A strict-correlation bound on the ground state of three electrons hopping on 5 sites of a Lieb lattice

A finite lattice model has three spin-polarized electrons, at most one per site. The sites are A (1,0), B (0,1), C (1,1), D (2,1), E (1,2):

    A
  B C D
    E

The Coulomb pair energy 60/r is rounded to w = 60, 42, 30 at squared distances r² = 1, 2, 4. An attraction −w to E (−90 on the site itself) gives the rounded site energies v = A −30, B −42, C −60, D −42, E −90. With n_i counting the particles on site i, the Hamiltonian is Ĥ = T + Σ v_i n_i + W, where W is the total repulsion and T hops with amplitude −t = −10 along the bonds AC, BC, CD, CE. E₀ is its lowest eigenvalue.

Bounds are rounded outwards (lower ones down, upper ones up). Gaps come from the printed numbers.

The pair energies are
   B  C  D  E
A 42 60 42 30
B    60 30 42
C       60 60
D          42

Upper bounds. Without hopping, the best configuration (list of occupied sites) is BDE, with repulsion 30 + 42 + 42 = 114 and site energy −174, so E₀ ≤ −60. A trial vector from diagonalizing 10 states gives E₀ ≤ −67.586, with ⟨n⟩ = A 0.04, B 0.90, C 0.17, D 0.90, E 0.98 (rounding makes them total 2.99). Gaps are relative to the 7.586 that hopping gains.

Lower bounds. For any potential u, Ĥ = (T + Σ (v_i + u_i) n_i) + (W − Σ u_i n_i). The first part describes free fermions, and is at least the sum of its lowest filled levels, which are rounded down here. The second is classical, and is at least its minimum over the 10 configurations.
1. Take u = 0. The filled levels sum to −93.559 − 66.593 − 42.000 = −202.152. The classical minimum is 114, at ABD (tied with ABE, ADE and BDE). So E₀ ≥ −88.152 (gap 271%).
2. Take u = −v, which leaves bare hopping. The filled levels sum to −20.000 + 0.000 + 0.000 = −20.000. The classical minimum is 114 − 174 = −60, at BDE. So E₀ ≥ −80.000 (gap 164%).
3. Take the mean field of the trial occupations, Σ_{j≠i} w_ij ⟨n_j⟩, rounded and shifted: u = (35, 0, 89, 0, 7). The filled levels sum to −83.935 − 44.693 − 42.000 = −170.628. The classical minimum is 150 − 131 = 19, at ACE. So E₀ ≥ −151.628 (gap 1108%).
4. Maximize over u, which is Kohn–Sham theory with the strictly correlated functional, and round: u = (0, 9.5, 55, 9.5, 19). The filled levels sum to −72.658 − 39.733 − 32.500 = −144.891. The classical minimum is 150 − 74 = 76, at ACE (tied with BCD and BDE). So E₀ ≥ −68.891 (gap 17%).

Before u is rounded, mixtures of the free ground states and of the classical minima share one density, A 0.18, B 0.82, C 0.19, D 0.82, E 0.99 (uncertified). The determinant of the filled levels is itself a trial state, with energy at most −66.7. The gap of 1.305 has two sources: the trial vector lies 0.499 above step 4's sum of levels and 0.806 above its classical minimum. Six of the vector's likeliest configurations are
configuration | repulsion W | Σu | W − Σu above its minimum | probability
BDE | 30 + 42 + 42 = 114 | 38 | 0 | 0.7889
BCE | 60 + 42 + 60 = 162 | 83.5 | 2.5 | 0.0760
CDE | 60 + 60 + 42 = 162 | 83.5 | 2.5 | 0.0760
ABE | 42 + 30 + 42 = 114 | 28.5 | 9.5 | 0.0218
ADE | 42 + 30 + 42 = 114 | 28.5 | 9.5 | 0.0218
BCD | 60 + 30 + 60 = 150 | 74 | 0 | 0.0150

Changing the hopping, with u optimized anew and each gap relative to that hopping's gain:
t | E₀ ≥, with u = 0 | E₀ ≥, best u | E₀ ≤ | gap
1 | −78.2 | −60.08617 | −60.08180 | 5.3%
3 | −79.3 | −60.840 | −60.734 | 14%
10 | −88.2 | −68.891 | −67.586 | 17%
30 | −124.3 | −104.43 | −102.25 | 5.2%
100 | −262.0 | −241.91 | −239.49 | 1.3%